Freezing one spin at a time: a lower bound for the dication of p-divinylbenzene in the Hubbard model

The neutral parent is C₁₀H₁₀, with the SMILES C=Cc1ccc(C=C)cc1. Its 10 carbons, numbered in that order, have one π orbital each, and the 10 bonds are 1–2–…–8, 9–10, 3–10 and 6–9. The Hamiltonian is H = −t Σ hᵢⱼ + U Σ nᵢ↑nᵢ↓, where hᵢⱼ = Σσ (c†ᵢσ cⱼσ + h.c.) hops along a bond. Here t = 1 and U = 2, so energies are in units of t.

We bound E₀, the lowest energy of this finite lattice model with eight π electrons, from below using only 10×10 matrices.

Bounds are rounded outwards (lower ones down, upper ones up), unless marked “about”. Gaps and percentages come from the printed numbers.

The Hückel levels are ±2.214, ±1.675, ±1 (twice) and ±0.539, so eight free electrons close a shell below a gap of 0.461. Minimizing the one-body part and the interaction separately gives about −11.78. From above, the best determinant found, which breaks spin symmetry with |n↑ − n↓| up to 0.41, gives −8.549 and a Lanczos vector of spin 0 over 44,100 determinants gives E₀ ≤ −9.150, a correlation energy of 0.601.

Every multiplet has a state with four electrons of each spin. Write H = H↑ + H↓, where H↑ has the up spins' one-body terms and half of the interaction. The down electrons don't move in H↑ (a Falicov–Kimball model), so its minimum is found by freezing them on four atoms, raising those by 1, and filling the lowest four levels. H↓ has the same minimum. There are 210 patterns, in 69 symmetry classes, and all were bounded in interval arithmetic in <0.01 s. These are the lowest eight and the highest two. A bond is cut if just one of its ends holds a frozen electron.

frozen on | equivalent patterns | bonds cut | moving electrons there | energy ≥
{1, 2, 4, 8} | 4 | 4 | 0.74 | −4.8216
{1, 3, 6, 8} | 1 | 8 | 0.87 | −4.8102
{1, 2, 6, 8} | 2 | 5 | 0.78 | −4.8092
{1, 4, 8, 9} | 2 | 6 | 0.79 | −4.7977
{1, 3, 5, 8} | 4 | 7 | 0.84 | −4.7934
{1, 3, 4, 8} | 4 | 5 | 0.84 | −4.7925
{5, 7, 8, 9} | 2 | 5 | 0.75 | −4.7877
{1, 5, 8, 9} | 2 | 6 | 0.81 | −4.7792
{4, 5, 6, 9} | 4 | 3 | 1.19 | −4.4215
{2, 4, 5, 7} | 2 | 6 | 0.80 | −4.4053

With {1, 2, 4, 8} frozen, the filled levels are −2.085, −1.443, −0.782 and −0.512, and the next is 0.139. Before rounding, the filled levels add up to the table's first energy, so E₀ ≥ 2×(−4.8216) = −9.6432. That closes 81% of the distance from −11.78 to the upper bound and leaves 82% of the correlation energy.

Nothing yet makes the frozen and the moving electrons share one density, as the two spins do at Sᶻ = 0 in any multiplet. Adding Σ wᵢ(nᵢ↑ − nᵢ↓) to H↑ and subtracting it from H↓ leaves H unchanged, and keeps the halves mirror images. A moving electron now pays wᵢ and a frozen one −wᵢ. The table gives mean densities per spin and atom for the pattern above, each rounded on its own, and tuned values of w, with w₁ = 0.

equivalent atoms | frozen | moving | trial state | w
1, 8 | 1 | 0.13 | 0.34 | 0
2, 7 | 1/2 | 0.42 | 0.40 | 0.13
3, 6 | 0 | 0.50 | 0.38 | 0.13
4, 5, 9, 10 | 1/4 | 0.47 | 0.44 | 0.11

lowest patterns now | bonds cut | filled levels' sum ≥ | Σw over the pattern | energy ≥
{3, 4, 6, 9} | 6 | −4.2496 | 0.48 | −4.7296
{1, 2, 4, 6} | 6 | −4.3569 | 0.37 | −4.7269
{5, 7, 8, 9} | 5 | −4.3715 | 0.35 | −4.7215
{1, 2, 4, 7} | 5 | −4.3498 | 0.37 | −4.7198
{1, 2, 6, 7} | 4 | −4.3178 | 0.39 | −4.7078
{1, 3, 4, 6} | 7 | −4.3166 | 0.37 | −4.6866

So E₀ ≥ 2×(−4.7296) = −9.4592, and the gap shrinks by 37%, to 51% of the correlation energy. For other U and electron numbers N the same steps give:

U | N | a lowest pattern at w = 0 | bonds cut | E₀ ≥ | with tuned w | E₀ ≤ (determinant)
−4 | 8 | {3, 5, 7, 9} | 9 | −22.058 | −21.918 | −20.213
0.5 | 8 | {1, 3, 6, 8} | 8 | −11.151 | −11.030 | −10.958
4 | 8 | {1, 2, 4, 8} | 4 | −8.568 | −8.198 | −6.213
8 | 8 | {1, 2, 4, 8} | 4 | −7.589 | −7.019 | −4.496
16 | 8 | {1, 2, 4, 8} | 4 | −6.924 | −6.341 | −3.943
2 | 6 | {1, 2, 8} | 2 | −9.312 | −8.889 | −8.210
2 | 10 | {1, 3, 5, 7, 9} | 10 | −8.980 | −8.980 | −7.861